Which solvable potential comes closest to a Jaffe halo?

In the continuum in three dimensions, H = −½∇² + V(r) (ħ = 1, unit mass), with V(r) = −50 ln(1 + 1/r). With n radial nodes, bound the levels (n = 0, ℓ = 3), (n = 1, ℓ = 2), (n = 3, ℓ = 0) and (n = 0, ℓ = 6) by pointwise comparison with solvable potentials. Errors, in brackets, are relative to the binding energy.

Bounds are rounded outwards (lower ones down, upper ones up). Errors and the gap come from the printed numbers.

Let U be V plus the centrifugal term. If U − W ≥ c everywhere, min–max puts each level above c plus W's level, and U − W ≤ c puts it below. Each c is proved in interval arithmetic, for rounded parameters. Only some of the forms tried are listed. On each side the last is the best, leaving aside any that barely improves on a simpler one. Errors are measured from the middle of the node count's interval.

For n = 0, ℓ = 3, U = −50 ln(1 + 1/r) + 6/r², and a validated node count gives −27.2409 < E < −27.2408.
- The Coulomb form, W = ½[s(s − 1)/r² − b/r], has the level ½[−b²/(2n + 2s)²]. With s = 4 and b = 42.8: W = 6/r² − 21.4/r and U − W ≥ −13.832, tightest at r ≈ 0.75. Adding ½[−(42.8/8)²] ≈ −14.311 gives E ≥ −28.15 (3.3%).
- The Pöschl–Teller form, W = ½[α²s(s − 1)/sinh²(αr) − α²b(b + 1) sech²(αr)], has the level ½[−α²(b − s − 2n)²] if b > s + 2n. With α = 1.2, s = 3.26 and b = 6.19: W = 5.304672/sinh²(1.2r) − 32.044392 sech²(1.2r) and U − W ≥ −21.217, tightest at r ≈ 0.51 and 0.98. Adding ½[−(1.2·2.93)²] ≈ −6.181 gives E ≥ −27.40 (0.58%).
- From below, the search found no gain from moving s away from 4 in the Coulomb form.
- Pöschl–Teller, with α = 0.78, s = 4 and b = 13.2: W = 3.6504/sinh²(0.78r) − 57.019248 sech²(0.78r) and U − W ≤ 0.11, tightest at r ≈ 0.81 and ∞. Adding ½[−(0.78·9.2)²] ≈ −25.75 gives E ≤ −25.6 (6.0%).
- Kratzer, with s = 5.69 and b = 83.1: W = 13.34305/r² − 41.55/r and U − W ≤ 0.007, tightest at r ≈ 0.70 and ∞. Adding ½[−(83.1/11.38)²] ≈ −26.662 gives E ≤ −26.65 (2.2%).
- The trigonometric Rosen–Morse form, W = ½[s(s − 1)α²/sin²(αr) − bα cot(αr)], has the level ½[−b²/(2n + 2s)² + α²(n + s)²] inside a wall at π/α. With α = 0.61, s = 4.72 and b = 53.6: W = 3.26674032/sin²(0.61r) − 16.348 cot(0.61r) and U − W ≤ −15.2206, tightest at r ≈ 0.55 and 0.99. Adding ½[2.8792² − (53.6/9.44)²] ≈ −11.9748 gives E ≤ −27.195 (0.17%).
The gap is 0.75%. This is how far the two best curves lie from U:
r | 0.4 | 0.58 | 0.81 | 1.1 | 1.4
probability inside r | 2% | 15% | 49% | 85% | 98%
Pöschl–Teller, below | 0.408 | 0.042 | 0.063 | 0.057 | 0.696
trigonometric Rosen–Morse, above | 0.224 | 0.003 | 0.013 | 0.010 | 0.169

For n = 1, ℓ = 2, U = −50 ln(1 + 1/r) + 3/r², and a validated node count gives −25.345 < E < −25.344.
- Coulomb, with s = 3 and b = 42.7: W = 3/r² − 21.35/r and U − W ≥ −13.9, tightest at r ≈ 0.75. Adding ½[−(42.7/8)²] ≈ −14.24 gives E ≥ −28.2 (11%).
- Pöschl–Teller, with α = 1.2, s = 2.25 and b = 6.89: W = 2.025/sinh²(1.2r) − 39.140712 sech²(1.2r) and U − W ≥ −20.861, tightest at r ≈ 0.35 and 1.2. Adding ½[−(1.2·2.64)²] ≈ −5.018 gives E ≥ −25.88 (2.1%).
- Pöschl–Teller, with α = 0.66, s = 3 and b = 14.9: W = 1.3068/sinh²(0.66r) − 51.598998 sech²(0.66r) and U − W ≤ 0.11, tightest at r ≈ 0.97 and ∞. Adding ½[−(0.66·9.9)²] ≈ −21.35 gives E ≤ −21.2 (16%).
- Kratzer, with s = 5 and b = 82.1: W = 10/r² − 41.05/r and U − W ≤ 0.02, tightest at r ≈ 0.66 and ∞. Adding ½[−(82.1/12)²] ≈ −23.40 gives E ≤ −23.3 (8.1%).
- Trigonometric Rosen–Morse, with α = 0.68, s = 3.72 and b = 48.5: W = 2.33937408/sin²(0.68r) − 16.49 cot(0.68r) and U − W ≤ −17.122, tightest at r ≈ 0.35 and 1.2. Adding ½[3.2096² − (48.5/9.44)²] ≈ −8.047 gives E ≤ −25.16 (0.73%).

For n = 3, ℓ = 0, U = −50 ln(1 + 1/r), and a validated node count gives −21.27 < E < −21.26.
- Coulomb, with s = 1 and b = 42.8: W = −21.4/r and U − W ≥ −13.84, tightest at r ≈ 0.75. Adding ½[−(42.8/8)²] ≈ −14.31 gives E ≥ −28.2 (33%).
- Pöschl–Teller, with α = 1.7, s = 0.72 and b = 7.54: W = −0.291312/sinh²(1.7r) − 93.045862 sech²(1.7r) and U − W ≥ −24.22, tightest at r ≈ 0.067 and 1.2. Adding ½[−(1.7·0.82)²] ≈ −0.97 gives E ≥ −25.2 (19%).
- Pöschl–Teller, with α = 0.46, s = 1 and b = 18.9: W = −39.792438 sech²(0.46r) and U − W ≤ 0.05, tightest at r ≈ 1.4 and ∞. Adding ½[−(0.46·11.9)²] ≈ −14.98 gives E ≤ −14.9 (30%).
- Kratzer, with s = 4.32 and b = 82.6: W = 7.1712/r² − 41.3/r and U − W ≤ 0.01, tightest at r ≈ 0.68 and ∞. Adding ½[−(82.6/14.64)²] ≈ −15.92 gives E ≤ −15.9 (25%).
- Trigonometric Rosen–Morse, with α = 0.76, s = 1.95 and b = 37.2: W = 0.535002/sin²(0.76r) − 14.136 cot(0.76r) and U − W ≤ −19.64, tightest at r ≈ 0.15 and 1.6. Adding ½[3.762² − (37.2/9.9)²] ≈ 0.02 gives E ≤ −19.6 (7.8%).

For n = 0, ℓ = 6, U = −50 ln(1 + 1/r) + 21/r², and a validated node count gives −14.45990 < E < −14.45989.
- Coulomb, with s = 7 and b = 61.5: W = 21/r² − 30.75/r and U − W ≥ −5.057, tightest at r ≈ 1.6. Adding ½[−(61.5/14)²] ≈ −9.649 gives E ≥ −14.71 (1.7%).
- Pöschl–Teller, with α = 0.58, s = 5.43 and b = 10.1: W = 4.04603418/sinh²(0.58r) − 18.856902 sech²(0.58r) and U − W ≥ −10.834, tightest at r ≈ 2.0. Adding ½[−(0.58·4.67)²] ≈ −3.6683 gives E ≥ −14.503 (0.30%).
- Pöschl–Teller, with α = 0.41, s = 7 and b = 19.9: W = 3.5301/sinh²(0.41r) − 34.9572355 sech²(0.41r) and U − W ≤ 0.212, tightest at r ≈ 1.7. Adding ½[−(0.41·12.9)²] ≈ −13.987 gives E ≤ −13.77 (4.8%).
- Kratzer, with s = 8.72 and b = 93.5: W = 33.6592/r² − 46.75/r and U − W ≤ 0.0003, tightest at r ≈ 1.5 and ∞. Adding ½[−(93.5/17.44)²] ≈ −14.3714 gives E ≤ −14.371 (0.61%).
- Trigonometric Rosen–Morse, with α = 0.2, s = 8.01 and b = 76.5: W = 1.123002/sin²(0.2r) − 7.65 cot(0.2r) and U − W ≤ −4.33468, tightest at r ≈ 2.0. Adding ½[1.602² − (76.5/16.02)²] ≈ −10.11845 gives E ≤ −14.4531 (0.047%).

By these comparisons, the step from (n = 0, ℓ = 3) up to (n = 1, ℓ = 2) is between 1.31 and 2.24, which proves their order.